Adsorbed layer on the centred square lattice, with a hard core, V₂, V₂′, V₃, ε_A and ε_B

The infinite centred square lattice consists of the integer points (x, y), of type A where x + y is even and B where it is odd, with metric R² = x² + y². Each site has an occupation n = 0 or 1, and H = Σ V nᵢnⱼ, counting each pair once, with couplings labelled by symmetry class. No two particles may form a pair of class 1. A particle also costs ε_A on type A and ε_B on type B. The particles model adatoms on the top (A) and hollow (B) sites of an fcc(100) face, ignoring any lower symmetry of the substrate.

class | R² | example | pairs per site
1 | 1 | (0,0) to (1,0), A–B | 2
2 | 2 | (0,0) to (1,1), A–A | 1
2′ | 2 | (1,0) to (0,1), B–B | 1
3 | 4 | (0,0) to (2,0), A–A | 1

Bound the least energy per site E₀ at each coverage θ from 0 to close packing, for (V₂, V₂′, V₃, ε_A, ε_B) = (20, 18, 2, 0, 11), (12, 13, 4, 7, 0), (10, 9, 3, 0, 9), (10, 3, 3, 0, 2), (4, 3, 2, 0, 2) and (20, 3, 11, 0, 3).

With spatial averages θ = ⟨n⟩ and P = ⟨nᵢnⱼ⟩, the energy per site is E = V₂P₂ + V₂′P₂′ + V₃P₃ + (1/2)ε_A θ_A + (1/2)ε_B θ_B. An inequality that holds in every state of a small cluster can be averaged over all the cluster's symmetry images. That makes it a linear constraint on these moments in any configuration, periodic or not. Below, a, b, c, … are the values on a cluster's sites, in order, and brackets give the classes of their pairs. Coexisting domains of two structures attain the chord between their points (θ, E). Kanamori's method proves a chord to be E₀ by writing E minus the chord as a sum of nonnegative terms. Overall θ = (θ_A + θ_B)/2.

For (20, 18, 2, 0, 11), E = (11/2)θ_B + 20P₂ + 18P₂′ + 2P₃. A search of periodic cells suggests these structures, with moments (θ_A, θ_B, P₂, P₂′, P₃):
I: the empty lattice; (0, 0, 0, 0, 0); θ = 0, E = 0
II: particles only at (0,0), with periods (2,2), (2,−2) (8-site 2×2 cell); (1/4, 0, 0, 0, 0); θ = 1/8, E = 0
III: particles only at (0,0), with periods (2,0), (0,2) (4-site √2×√2 cell); (1/2, 0, 0, 0, 1/2); θ = 1/4, E = 1
IV: particles only at (0,0), (1,1), (1,3), with periods (2,2), (2,−2) (8-site 2×2 cell); (3/4, 0, 1/2, 0, 1/2); θ = 3/8, E = 11
V: particles on type A and vacancies on type B; (1, 0, 1, 0, 1); θ = 1/2, E = 22

Chord I–II is exact, as E = (11/2)θ_B + 20P₂ + 18P₂′ + 2P₃ ≥ 0.
On the square a (1,−1), b (0,0), c (2,0), d (1,1) [types AAAA; ab, ac, bd, cd in class 2; ad, bc in 3], the integer N = a+b+c+d has ⟨N⟩ = 4θ_A and ⟨N²⟩ = 4θ_A + 8P₂ + 4P₃, so (N−1)(N−2) ≥ 0 gives L₁ = 1 − 4θ_A + 4P₂ + 2P₃ ≥ 0.
Chord II–III is exact, as E − (8θ − 1) = L₁ + (3/2)θ_B + 16P₂ + 18P₂′ ≥ 0.
On the square a (0,0), b (1,0), c (0,1), d (1,1) [types ABBA; ab, ac, bd, cd excluded; ad in 2; bc in 2′], N = a+b+c+d has ⟨N⟩ = 2θ_A + 2θ_B and ⟨N²⟩ = 2θ_A + 2θ_B + 2P₂ + 2P₂′, so (N−1)(N−2) ≥ 0 gives L₂ = 1 − 2θ_A − 2θ_B + P₂ + P₂′ ≥ 0.
On the centred square a (1,−1), b (0,0), c (1,0), d (2,0), e (1,1) [types AABAA; ac, bc, cd, ce excluded; ab, ad, be, de in 2; ae, bd in 3], N = a+b+2c+d+e has ⟨N⟩ = 4θ_A + 2θ_B and ⟨N²⟩ = 4θ_A + 4θ_B + 8P₂ + 4P₃, so (N−2)(N−3) ≥ 0 gives L₃ = 3 − 8θ_A − 3θ_B + 4P₂ + 2P₃ ≥ 0.
Chord III–IV is exact, as E − (80θ − 19) = 16L₂ + L₃ + (1/2)θ_B + 2P₂′ ≥ 0.
On (1,0), (0,1) [types BB; in class 2′], L₄ = ⟨b(1−a)⟩ = θ_B − P₂′ ≥ 0.
On (0,0), (1,0), (2,0) [types ABA; ab, bc excluded; ac in 3], (a+b+c−1)(a+b+c−2) ≥ 0 gives L₅ = 1 − 2θ_A − θ_B + P₃ ≥ 0.
Chord IV–V is exact, as E − (88θ − 22) = 20L₂ + 2L₄ + 2L₅ + (3/2)θ_B ≥ 0.
On (0,0), (1,1) [types AA; in class 2], L₆ = ⟨a(1−b)⟩ = θ_A − P₂ ≥ 0.
Also 1/2 − θ = (1/2)L₂ + (1/2)L₄ + (1/2)L₆, so V is close-packed.

So at chemical potential μ the ground state has θ = 1/8 for 0 < μ < 8, θ = 1/4 for 8 < μ < 80 and θ = 3/8 for 80 < μ < 88. A linear program at fixed θ also bounds E₀, starting from the range that the one-site moments leave each term alone (Fréchet's inequalities). The table gives its bound at the θ of II, III, IV and V as larger clusters are admitted, and the worst gap there, relative to |E| = 22 of V.

θ | 1/8 | 1/4 | 3/8 | 1/2 | gap
each term alone (Fréchet) | 0 | 0 | 11/8 | 11/4 | 88%
plus L on ≤ 3 sites | 0 | 0 | 15/8 | 15/4 | 83%
plus L on ≤ 4 sites | 0 | 1 | 11 | 22 | 0
plus L on ≤ 5 sites | 0 | 1 | 11 | 22 | 0

For (12, 13, 4, 7, 0), E = (7/2)θ_A + 12P₂ + 13P₂′ + 4P₃. The candidates are:
I: θ = 0, E = 0
VI: particles only at (1,0), with periods (2,0), (0,2) (4-site √2×√2 cell); (0, 1/2, 0, 0, 0); θ = 1/4, E = 0
VII: vacancies on type A and particles on type B; (0, 1, 0, 1, 0); θ = 1/2, E = 13

Chord I–VI is exact, as E = (7/2)θ_A + 12P₂ + 13P₂′ + 4P₃ ≥ 0.
Chord VI–VII is exact, as E − (52θ − 13) = 13L₂ + L₆ + (5/2)θ_A + 4P₃ ≥ 0.
So θ = 1/4 for 0 < μ < 52. At θ = 1/2 the linear program's bound, with Fréchet's inequalities always kept, drops from 13 to 33/4 without L₂. No other single L matters there.

For (10, 9, 3, 0, 9), E = (9/2)θ_B + 10P₂ + 9P₂′ + 3P₃. The candidates are:
I: θ = 0, E = 0
II: θ = 1/8, E = 0
III: θ = 1/4, E = 3/2
VIII: particles only at (0,0), (2,0), (0,2), (2,2), (1,4), with periods (3,3), (3,−3) (18-site 3×3 cell); (4/9, 1/9, 1/9, 0, 2/9); θ = 5/18, E = 41/18
IX: particles only at (1,−1), (0,0), (2,1), (0,2), (1,3), with periods (4,0), (2,4) (16-site cell); (1/2, 1/8, 1/4, 0, 3/16); θ = 5/16, E = 29/8
X: particles only at (1,−1), (0,0), (−1,1), (1,1), (2,2), (0,3), with periods (3,3), (3,−3) (18-site 3×3 cell); (5/9, 1/9, 1/3, 0, 2/9); θ = 1/3, E = 9/2
IV: θ = 3/8, E = 13/2
V: θ = 1/2, E = 13

Chord I–II is exact, as E = (9/2)θ_B + 10P₂ + 9P₂′ + 3P₃ ≥ 0.
On the sites of L₃, N = a+b+c+d+e has ⟨N⟩ = 4θ_A + θ_B and ⟨N²⟩ = 4θ_A + θ_B + 8P₂ + 4P₃, so (N−1)(N−2) ≥ 0 gives L₇ = 1 − 4θ_A − θ_B + 4P₂ + 2P₃ ≥ 0.
Chord II–III is exact, as E − (12θ − 3/2) = (3/2)L₇ + 4P₂ + 9P₂′ ≥ 0.
Chord III–VIII is exact, as E − (28θ − 11/2) = 4L₂ + (3/2)L₇ + 5P₂′ ≥ 0.
On a (0,−1), b (2,−1), c (0,0), d (1,0), e (2,0), f (−1,1), g (0,1), k (1,1), l (2,1), m (3,1), o (0,2), p (1,2), r (2,2) [types BBABAABABAABA], add these lines, whose means follow the arrows:
  −(c + e) − 2(f + m) − 6(o + r) − 8k → −26θ_A
  3(a + b) − 4d − 6(g + l + p) → −16θ_B
  4(ko + kr) + 2(fo + mr) + ck + ek → 14P₂
  4(gp + lp) + 2(dg + dl) − (ad + bd) → 10P₂′
  2(co + er + fk + km + or) − 2ce → 8P₃
  2gl − (ag + bl) → 0, in a further class 3′, with R² = 4
  2(do + dr + fp + gr + lo + mp) − (ak + bk + cl + eg) − 2(ae + af + bc + bm) → 0, in a further class 4, with R² = 5
Over 540 allowed states the least sum is −10, so L₈ = 5 − 13θ_A − 8θ_B + 7P₂ + 5P₂′ + 4P₃ ≥ 0.
Chord VIII–IX is exact, as E − ((194/5)θ − 17/2) = (23/5)L₂ + (3/10)L₃ + (3/5)L₈ + (7/5)P₂′ ≥ 0.
On a (0,−1), b (1,−1), c (−1,0), d (0,0), e (1,0), f (2,0), g (0,1), k (1,1) [types BABABABA], add:
  −2(b + k) − 3d − 4f → −11θ_A
  c − 3(a + g) − 5e → −10θ_B
  2(bf + fk) → 4P₂
  3(ae + eg) + ac + cg → 8P₂′
  2(bk + df) → 4P₃
  ag − ce → 0, in class 3′
  2(af + fg) − 2(bc + ck) → 0, in class 4
Over 52 allowed states the least sum is −5, so L₉ = 5 − 11θ_A − 10θ_B + 4P₂ + 8P₂′ + 4P₃ ≥ 0.
Chord IX–X is exact, as E − (42θ − 19/2) = (16/3)L₂ + (5/6)L₃ + (1/3)L₉ + P₂′ ≥ 0.
Chord X–IV is exact, as E − (48θ − 23/2) = 8L₂ + (1/2)L₃ + 2L₅ + P₂′ ≥ 0.
Chord IV–V is exact, as E − (52θ − 13) = 10L₂ + L₄ + 3L₅ + (1/2)θ_B ≥ 0.
So θ = 1/8 for 0 < μ < 12, θ = 1/4 for 12 < μ < 28, θ = 5/18 for 28 < μ < 194/5, θ = 5/16 for 194/5 < μ < 42, θ = 1/3 for 42 < μ < 48 and θ = 3/8 for 48 < μ < 52. At θ = 1/2 the linear program's bound drops from 13 to 381/40 without L₂ and 73/6 without L₅. No other single L matters there.

For (10, 3, 3, 0, 2), E = θ_B + 10P₂ + 3P₂′ + 3P₃. The candidates are:
I: θ = 0, E = 0
II: θ = 1/8, E = 0
XI: particles only where 2x + y ≡ 0 mod 5 (10-site √5×√5 cell); (1/5, 1/5, 0, 0, 0); θ = 1/5, E = 1/5
VI: θ = 1/4, E = 1/2
XII: particles only at (0,0), (2,1), (−1,2), (1,2), (1,4), with periods (3,3), (3,−3) (18-site 3×3 cell); (1/9, 4/9, 0, 1/9, 0); θ = 5/18, E = 7/9
XIII: particles only at (0,0), (2,1), (1,2), (3,2), (2,3), with periods (4,0), (0,4) (16-site 2√2×2√2 cell); (1/8, 1/2, 0, 1/4, 0); θ = 5/16, E = 5/4
VII: θ = 1/2, E = 4

Chord I–II is exact, as E = θ_B + 10P₂ + 3P₂′ + 3P₃ ≥ 0.
Chord II–XI is exact, as E − ((8/3)θ − 1/3) = (1/3)L₇ + (26/3)P₂ + 3P₂′ + (7/3)P₃ ≥ 0.
On a (0,0), b (1,0), c (2,0), d (0,1), e (1,1), f (2,1), g (1,2) [types ABABABB], add:
  −(a + c + e) → −3θ_A
  g − (b + d + f) → −2θ_B
  ae + ce → 2P₂
  bd + bf → 2P₂′
  2ac → 2P₃
  df − bg → 0, in class 3′
  af + cd − (ag + cg) → 0, in class 4
Over 30 allowed states the least sum is −1, so L₁₀ = 1 − 3θ_A − 2θ_B + 2P₂ + 2P₂′ + 2P₃ ≥ 0.
Chord XI–VI is exact, as E − (6θ − 1) = L₁₀ + 8P₂ + P₂′ + P₃ ≥ 0.
Chord VI–XII is exact, as E − (10θ − 2) = L₂ + L₁₀ + 7P₂ + P₃ ≥ 0.
On a (0,−1), b (1,−1), c (2,−1), d (0,0), e (1,0), f (2,0), g (−1,1), k (0,1), l (1,1), m (2,1), o (3,1), p (0,2), r (1,2), s (2,2) [types BABABAABABAABA], add:
  −2b − 3(p + s) − 5(d + f) − 6l → −24θ_A
  −2(a + c + k + m + r) − 4e → −14θ_B
  3(dl + fl + lp + ls) + 2(bd + bf + gp + os) → 20P₂
  2(ae + ce) + ek + em + kr + mr → 8P₂′
  4(dp + fs) + 2(df + gl + lo) → 14P₃
  2ac − 2km → 0, in class 3′
  2(af + cd) + dr + ep + es + fr − (dm + fk + ks + mp) − 2(ag + co) → 0, in class 4
Over 710 allowed states the least sum is −8, so L₁₁ = 4 − 12θ_A − 7θ_B + 10P₂ + 4P₂′ + 7P₃ ≥ 0.
Chord XII–XIII is exact, as E − ((68/5)θ − 3) = (11/5)L₂ + (1/5)L₁₁ + (29/5)P₂ + (8/5)P₃ ≥ 0.
Chord XIII–VII is exact, as E − ((44/3)θ − 10/3) = 3L₂ + (1/3)L₇ + (17/3)P₂ + (7/3)P₃ ≥ 0.
So θ = 1/8 for 0 < μ < 8/3, θ = 1/5 for 8/3 < μ < 6, θ = 1/4 for 6 < μ < 10, θ = 5/18 for 10 < μ < 68/5 and θ = 5/16 for 68/5 < μ < 44/3.

For (4, 3, 2, 0, 2), E = θ_B + 4P₂ + 3P₂′ + 2P₃. The candidates are:
I: θ = 0, E = 0
II: θ = 1/8, E = 0
XI: θ = 1/5, E = 1/5
VI: θ = 1/4, E = 1/2
XII: θ = 5/18, E = 7/9
XIV: particles only where x − y ≡ 0 mod 3 (6-site cell); (1/3, 1/3, 1/6, 1/6, 0); θ = 1/3, E = 3/2
VII: θ = 1/2, E = 4

Chord I–II is exact, as E = θ_B + 4P₂ + 3P₂′ + 2P₃ ≥ 0.
Chord II–XI is exact, as E − ((8/3)θ − 1/3) = (1/3)L₇ + (8/3)P₂ + 3P₂′ + (4/3)P₃ ≥ 0.
Chord XI–VI is exact, as E − (6θ − 1) = L₁₀ + 2P₂ + P₂′ ≥ 0.
Chord VI–XII is exact, as E − (10θ − 2) = L₂ + L₁₀ + P₂ ≥ 0.
Chord XII–XIV is exact, as E − (13θ − 17/6) = 2L₂ + (1/6)L₁₀ + (1/6)L₁₁ + (1/2)P₃ ≥ 0.
Chord XIV–VII is exact, as E − (15θ − 7/2) = 3L₂ + (1/4)L₅ + (1/4)L₇ + (5/4)P₃ ≥ 0.
So θ = 1/8 for 0 < μ < 8/3, θ = 1/5 for 8/3 < μ < 6, θ = 1/4 for 6 < μ < 10, θ = 5/18 for 10 < μ < 13 and θ = 1/3 for 13 < μ < 15. At θ = 1/2 the linear program's bound drops from 4 to 17/5 without L₂. No other single L matters there.

For (20, 3, 11, 0, 3), E = (3/2)θ_B + 20P₂ + 3P₂′ + 11P₃. The candidates are:
I: θ = 0, E = 0
II: θ = 1/8, E = 0
XI: θ = 1/5, E = 3/10
XII: θ = 5/18, E = 1
XIII: θ = 5/16, E = 3/2
VII: θ = 1/2, E = 9/2

Chord I–II is exact, as E = (3/2)θ_B + 20P₂ + 3P₂′ + 11P₃ ≥ 0.
Chord II–XI is exact, as E − (4θ − 1/2) = (1/2)L₇ + 18P₂ + 3P₂′ + 10P₃ ≥ 0.
Chord XI–XII is exact, as E − (9θ − 3/2) = (3/2)L₁₀ + 17P₂ + 8P₃ ≥ 0.
Chord XII–XIII is exact, as E − ((72/5)θ − 3) = (9/5)L₂ + (3/10)L₁₁ + (76/5)P₂ + (89/10)P₃ ≥ 0.
Chord XIII–VII is exact, as E − (16θ − 7/2) = 3L₂ + (1/2)L₇ + 15P₂ + 10P₃ ≥ 0.
So θ = 1/8 for 0 < μ < 4, θ = 1/5 for 4 < μ < 9, θ = 5/18 for 9 < μ < 72/5 and θ = 5/16 for 72/5 < μ < 16.

The searches whose results were kept took 1 s.